Gap of a valence-bond solid of spins 2 and 5/2

An infinite chain repeats the sites A, B, C, D, of spins 2, 2, 5/2, 5/2. H = Σhᵢ has 2P(4) on AB, P(5/2) + P(7/2) + P(9/2) on BC, 3P(4) + 3P(5) on CD and 4P(5/2) + 4P(7/2) + 4P(9/2) on DA, where P(J) projects two neighbours on total spin J. Bound the bulk gap Δ.

All bounds are rounded outwards (lower ones down, upper ones up). The percentage width comes from the printed bounds, as does the percentage after “at least”, which is rounded down.

The ground state Ω has n = 1, 3, 2, 3 spin-½ singlets on AB, BC, CD, DA, which caps J at 3, 3/2, 3, 3/2, and is unique by the AKLT argument. With x = Sᵢ·Sᵢ₊₁:
AB: J = 0, 1, 2, 3, 4 has x = −6, −5, −3, 0, 4, so h = (x + 6)(x + 5)(x + 3)x/1260
BC: J = 1/2, 3/2, 5/2, 7/2, 9/2 has x = −7, −11/2, −3, 1/2, 5, so h = (x + 7)(2x + 11)(6x² − 41x + 75)/5040
CD: J = 0, 1, 2, 3, 4, 5 has x = −35/4, −31/4, −23/4, −11/4, 5/4, 25/4, so h = −(4x + 35)(4x + 31)(4x + 23)(4x + 11)(8x − 55)/9676800
DA: J = 1/2, 3/2, 5/2, 7/2, 9/2 has x = −7, −11/2, −3, 1/2, 5, so h = (x + 7)(2x + 11)(6x² − 41x + 75)/1260

Upper bounds. The single mode ΣuᵢSᵢᶻΩ is orthogonal to Ω. Sᵢᶻ raises a bond's total spin J by at most 1, so the bond costs K|uᵢ − uᵢ₊₁|², with K the product of the top J's probability, the mean squared matrix element and the first penalty. Correlations are ⟨SᵢᶻSⱼᶻ⟩ = (Sᵢ+1)(Sⱼ+1)/3 times −n/(n+2) for each bond between.
bond | J: probability | squared element | K | −n/(n+2)
AB | 0: 1/10, 1: 27/100, 2: 7/20, 3: 7/25 | 3 → 4: 3/7 | 6/25 | −1/3
BC | 1/2: 8/15, 3/2: 7/15 | 3/2 → 5/2: 6/5 | 14/25 | −3/5
CD | 0: 1/8, 1: 63/200, 2: 7/20, 3: 21/100 | 3 → 4: 20/21 | 3/5 | −1/2
DA | 1/2: 8/15, 3/2: 7/15 | 3/2 → 5/2: 6/5 | 56/25 | −3/5
For uᵢ = (−1)ⁱ a cell has energy 364/25 and squared norm 5383/141, so Δ ≤ 0.382. Multiplying uᵢ by 1, 3, 3, 0 on A, B, C, D changes these to 791/25 and 23065/188, so Δ ≤ 0.258. Optimizing a plane wave that alters Ω's matrix-product tensors on 1, 2, 3 sites (27, 152, 632 parameters, 2 s) gives Δ ≤ 0.257, 0.213, 0.205 at a phase per cell of 0. On 2 sites, waves with Sᶻ = 0, 1, 2 give 0.213, 0.213, 0.613.

On three sites the penalized spins of the two bonds overlap by 6j symbols. The lowest sectors of h₁ + h₂ with several states in which both bonds can be penalized:
sites | total spin | bond spins | overlaps | least nonzero level
ABC | 3/2 | 4 × 5/2,7/2 | [[3√30/70,√10/70]] | (E − 1)(35E² − 105E + 66) = 0, E = 0.8964
ABC | 5/2 | 4 × 5/2,7/2,9/2 | [[9√15/70,8√5/105,1/42]] | (E − 1)²(245E² − 735E + 354) = 0, E = 0.6027
ABC | 7/2 | 4 × 5/2,7/2,9/2 | [[3√11/14,√66/21,√15/42]] | (E − 1)²(49E² − 147E + 33) = 0, E = (21 − √309)/14
BCD | 2 | 5/2,7/2,9/2 × 4 | [[9√15/70], [8√5/105], [1/42]] | (E − 1)²(245E² − 980E + 531) = 0, E = (70 − √2245)/35
BCD | 3 | 5/2,7/2,9/2 × 4,5 | [[3√10/14,√165/42], [13√2/42,√33/63], [√22/42,√3/126]] | (E − 1)(686E⁴ − 5488E³ + 13517E² − 10164E + 1485) = 0, E = 0.1909
BCD | 4 | 5/2,7/2,9/2 × 4,5 | [[√22/14,√77/14], [3√10/14,√35/21], [3√2/14,√7/42]] | (E − 1)(E − 4)(98E² − 392E + 253) = 0, E = (28 − √278)/14
CDA | 2 | 4 × 5/2,7/2,9/2 | [[9√15/70,8√5/105,1/42]] | (E − 4)²(245E² − 1715E + 2124) = 0, E = 1.608
CDA | 3 | 4,5 × 5/2,7/2,9/2 | [[3√10/14,13√2/42,√22/42], [√165/42,√33/63,√3/126]] | (E − 4)(343E⁴ − 4802E³ + 21889E² − 35574E + 11880) = 0, E = 0.4436
CDA | 4 | 4,5 × 5/2,7/2,9/2 | [[√22/14,3√10/14,3√2/14], [√77/14,√35/21,√7/42]] | (E − 4)(E − 7)(49E² − 343E + 506) = 0, E = (49 − √377)/14
DAB | 3/2 | 5/2,7/2 × 4 | [[3√30/70], [√10/70]] | (E − 4)(35E² − 210E + 264) = 0, E = 1.793
DAB | 5/2 | 5/2,7/2,9/2 × 4 | [[9√15/70], [8√5/105], [1/42]] | (E − 4)²(245E² − 1470E + 1416) = 0, E = 1.205
DAB | 7/2 | 5/2,7/2,9/2 × 4 | [[3√11/14], [√66/21], [√15/42]] | (E − 4)²(49E² − 294E + 132) = 0, E = (21 − √309)/7
Over all sectors, listed or not, the nonzero levels are at least 0.2444 on ABC; 0.1909 on BCD; 0.4436 on CDA; 0.4888 on DAB. As H² ≥ Σ(hᵢ + hᵢ₊₁)² − Σhᵢ², and h² is at most its largest weight times h, H² ≥ γH holds with γ, set by DA, equal to 0.4436 + 0.4888 − 4, which is not positive.

Lower bounds. Let εₘ be the least nonzero level of m consecutive terms with open ends. Terms more than 1 apart commute, so their products are ≥ 0, and ‖h‖ ≤ 4. Squaring the block and adding its translates, as Knabe did, then gives Δ ≥ (mεₘ − 4)/(m − 1), which no length below makes positive. More flexibly, a semidefinite program makes Σᵢⱼhᵢhⱼ/(m − |i − j|) − γΣhᵢ/m + Y⊗1 − 1⊗Y ≥ 0 on the block, where Y acts on the excited states of m − 1 terms, within each total spin. Over all translates Y cancels and only distant products are missing, so H² ≥ γH and Δ ≥ γ.
m | largest matrix | εₘ ≥ | its total spin and sites | unknowns in Y | γ | seconds
2 | 5 | 0.1909 | 3, BCD | 9 | fails (≈ −1.5) | 0.1
3 | 20 | 0.1788 | 2, ABCD | 172 | fails (≈ −0.040) | 0.3
4 | 95 | 0.1995 | 7/2, DABCD | 3354 | 0.164 | 14
5 | 470 | 0.2020 | 1, CDABCD | – | not run | 2

What mattered at m = 4. Each version of that inequality is limited by a worst block state (uncertified), whose products at distance 0, 1, … add up to about the best γ, in units of its energy. With Y = 0 it has 38, 41, 15, 6% of its energy on successive terms, whereas Y forces equal shares, on average over where the block starts.
version | % of its energy in the leading parts of h | products by distance | γ
Y = 0 | CD(4): 36, DA(5/2): 32, AB(4): 15, DA(7/2): 8, the rest: 9 | 3.141, −3.837, 0.354, 0.007 | none
no products beyond distance 1 | CD(4): 27, BC(5/2): 22, DA(5/2): 20, AB(4): 19, the rest: 12 | 2.578, −2.934 | none
full | BC(5/2): 47, CD(4): 20, AB(4): 17, DA(5/2): 11, the rest: 5 | 1.976, −2.045, 0.220, 0.013 | 0.164

So 0.164 ≤ Δ ≤ 0.205, a width of 20% of the upper bound. The bound from the best explicit u above is too high by at least 25%.